Ground-state bootstrap of a soft mode with two components

On the whole of ℝ², with ħ = 1, H = ½(p_x² + p_y²) + V and
  V = −(x² + y²) + 0.25(x² + y²)² + 2x²y² + 0.25(x² + y²)³ − 3xy.
Bound the ground energy E₀ on both sides.

Bounds, including derived ones, are rounded outwards (lower ones down, upper ones up). Widths and growth factors come from the printed numbers, and keep two significant digits.

Expanded, V = 0.25x⁶ + 0.75x⁴y² + 0.75x²y⁴ + 0.25y⁶ + 0.25x⁴ + 2.5x²y² + 0.25y⁴ − x² − 3xy − y². The ground state is invariant under (x, y) → (−x, −y) and (x, y) → (y, x). The partial derivatives of V are
  V_x = 1.5x⁵ + 3x³y² + 1.5xy⁴ + x³ + 5xy² − 2x − 3y
  V_y = 1.5x⁴y + 3x²y³ + 1.5y⁵ + 5x²y + y³ − 3x − 2y
Stationarity, ⟨[H, O]⟩ = 0, gives
  O = xp_x: ⟨p_x²⟩ = 1.5⟨x⁶⟩ + 3⟨x⁴y²⟩ + 1.5⟨x²y⁴⟩ + ⟨x⁴⟩ + 5⟨x²y²⟩ − 2⟨x²⟩ − 3⟨xy⟩
So E₀ = ⟨ε⟩, with ε = x⁶ + 3x⁴y² + 3x²y⁴ + y⁶ + 0.75x⁴ + 7.5x²y² + 0.75y⁴ − 2x² − 6xy − 2y².

Every state has ⟨O†O⟩ ≥ 0, and the ground state also has ⟨O†[H, O]⟩ ≥ 0, as O cannot lower its energy. For O = ∂_x + W, with a polynomial W, these are ⟨P⟩ ≥ 0 and ⟨N⟩ ≥ 0, where
  P = xV_x + W² − W_x, N = ½V_xx − 2WV_x + 0.5|∇W|², and likewise in the other variables.

From below:
  O = ∂_x + 0.6x − 0.5y + 0.4x³ + 0.3x²y + 0.9xy² − 0.3y³: P₁ = 1.66x⁶ + 0.24x⁵y + 3.81x⁴y² + 0.3x³y³ + 2.13x²y⁴ − 0.54xy⁵ + 0.09y⁶ + 1.48x⁴ − 0.04x³y + 5.78x²y² − 1.26xy³ + 0.3y⁴ − 2.84x² − 4.2xy − 0.65y² − 0.6
  O = ∂_y − 0.5x + 0.6y − 0.3x³ + 0.9x²y + 0.3xy² + 0.4y³: P₂ = 0.09x⁶ − 0.54x⁵y + 2.13x⁴y² + 0.3x³y³ + 3.81x²y⁴ + 0.24xy⁵ + 1.66y⁶ + 0.3x⁴ − 1.26x³y + 5.78x²y² − 0.04xy³ + 1.48y⁴ − 0.65x² − 4.2xy − 2.84y² − 0.6
  ε − 0.5P₁ − 0.5P₂ = 0.125x⁶ + 0.15x⁵y + 0.03x⁴y² − 0.3x³y³ + 0.03x²y⁴ + 0.15xy⁵ + 0.125y⁶ − 0.14x⁴ + 0.65x³y + 1.72x²y² + 0.65xy³ − 0.14y⁴ − 0.255x² − 1.8xy − 0.255y² + 0.6
This equals 0.12 + Σ vᵀGv, where the positive pivots of G's Gaussian elimination show that it is a sum of squares:
  v = (y², xy, x², 1), G = [0.212, 0.322, 0.18, −0.2835; 0.322, 0.912, 0.322, −0.614; 0.18, 0.322, 0.212, −0.2835; −0.2835, −0.614, −0.2835, 0.48], pivots ≈ 0.21, 0.42, 0.054, 0.013
  v = (y³, xy², x²y, x³, y, x), G = [0.125, 0.075, −0.0832, −0.0863, −0.176, 0.163; 0.075, 0.1964, −0.0637, −0.0832, −0.16, 0.112; −0.0832, −0.0637, 0.1964, 0.075, 0.112, −0.16; −0.0863, −0.0832, 0.075, 0.125, 0.163, −0.176; −0.176, −0.16, 0.112, 0.163, 0.312, −0.286; 0.163, 0.112, −0.16, −0.176, −0.286, 0.312], pivots ≈ 0.13, 0.15, 0.14, 0.057, 0.027, 0.0038
Hence E₀ ≥ 0.12.

From above:
  O = ∂_x + 3x − 0.4y: N₃ = −9x⁶ + 1.2x⁵y − 18x⁴y² + 2.4x³y³ − 9x²y⁴ + 1.2xy⁵ − 2.25x⁴ + 0.8x³y − 25.5x²y² + 4xy³ + 0.75y⁴ + 13.5x² + 16.4xy + 0.1y² + 3.58
  O = ∂_y − 0.4x + 3y: N₄ = 1.2x⁵y − 9x⁴y² + 2.4x³y³ − 18x²y⁴ + 1.2xy⁵ − 9y⁶ + 0.75x⁴ + 4x³y − 25.5x²y² + 0.8xy³ − 2.25y⁴ + 0.1x² + 16.4xy + 13.5y² + 3.58
  −ε − 0.15N₃ − 0.15N₄ = 0.35x⁶ − 0.36x⁵y + 1.05x⁴y² − 0.72x³y³ + 1.05x²y⁴ − 0.36xy⁵ + 0.35y⁶ − 0.525x⁴ − 0.72x³y + 0.15x²y² − 0.72xy³ − 0.525y⁴ − 0.04x² + 1.08xy − 0.04y² − 1.074
This equals −1.32 + Σ vᵀGv:
  v = (y², xy, x², 1), G = [0.219, −0.312, 0.217, −0.22; −0.312, 0.524, −0.312, 0.307; 0.217, −0.312, 0.219, −0.22; −0.22, 0.307, −0.22, 0.246], pivots ≈ 0.22, 0.080, 0.0039, 0.023
  v = (y³, xy², x²y, x³, y, x), G = [0.35, −0.18, 0.204, 0.193, −0.372, −0.212; −0.18, 0.642, −0.553, 0.204, 0.164, −0.202; 0.204, −0.553, 0.642, −0.18, −0.202, 0.164; 0.193, 0.204, −0.18, 0.35, −0.212, −0.372; −0.372, 0.164, −0.202, −0.212, 0.4, 0.233; −0.212, −0.202, 0.164, −0.372, 0.233, 0.4], pivots ≈ 0.35, 0.55, 0.16, 0.063, 0.0023, 0.0020
Hence E₀ ≤ 1.32.

Give weight 1 to x and y and weight 3 to each momentum. Both conditions, for all O up to a total weight, and stationarity, for products of two such O, form a semidefinite program in the moments. Its least and greatest ⟨H⟩ bound E₀, and its duals are checked exactly. The width between the bounds is relative to the zero-point energy, E₀ − min V ≈ 2.11.

constraints | free moments | lower | upper | width | seconds
⟨V⟩ with position moments only | 9 | −1.5103 | none | — | 0.03
weight 3, without ⟨O†[H, O]⟩ ≥ 0 | 9 | 0.23 | none | — | 0.03
weight 3 (12 operators) | 12 | 0.23 | 1.11 | 0.42 | 0.06
weight 4 (21 operators) | 21 | 0.558 | 0.81 | 0.12 | 0.1
weight 5 (33 operators) | 31 | 0.5950 | 0.71 | 0.055 | 0.2
weight 6 (51 operators) | 42 | 0.598824 | 0.613 | 0.0067 | 0.4
weight 7 (75 operators) | 57 | 0.59885063 | 0.59885107 | 2.1×10⁻⁷ | 1

Trial states give E₀ ≤ 0.85 (Hartree product) and E₀ ≤ 0.59885069 (44 oscillator states a variable). The bootstrap's upper bound passes the first at weight 4.

With constraints left out at weight 7, each bound's distance from the opposite end of the best interval, [0.59885063, 0.59885069], grows by the factor in brackets:

restriction | lower | upper
momenta appear in no product | 0.5913 (×1.3×10⁵) | 1.02 (×9.6×10⁵)
no product of two momenta | 0.5988484 (×38) | 0.680 (×1.8×10⁵)
no O above weight 3 mixes variables | 0.5894 (×1.6×10⁵) | 0.86 (×5.9×10⁵)
⟨O†O⟩ only without momenta | 0.598823 (×460) | 0.59898 (×290)
⟨O†O⟩ only to weight 6 | 0.5988477 (×50) | 0.598864 (×30)

The same constraints bound other means. The further columns are uncertified.

mean of | certified at weight 7 | a loose optimum at weight 3, without ⟨O†[H, O]⟩ ≥ 0 | Hartree product state
x² | [0.37601, 0.37603] | 0.53 | 0.34
xy | [0.14757, 0.14758] | 0.29 | 0.060
x⁴ | [0.34586, 0.34587] | 0.49 | 0.28
p_x² | [0.92565, 0.92566] | 1.03 | 0.95

The covariance of x and y is in [0.14757, 0.14758], so they are correlated. The variance of x is at least 0.376, so the dipole sum rule makes its polarizability at least 4 × 0.376² ≥ 0.565. The harmonic approximation min V + ½Σω, with min V ≈ −1.510 and ω ≈ 1.29, 3.68, gives 0.975, which is provably too high.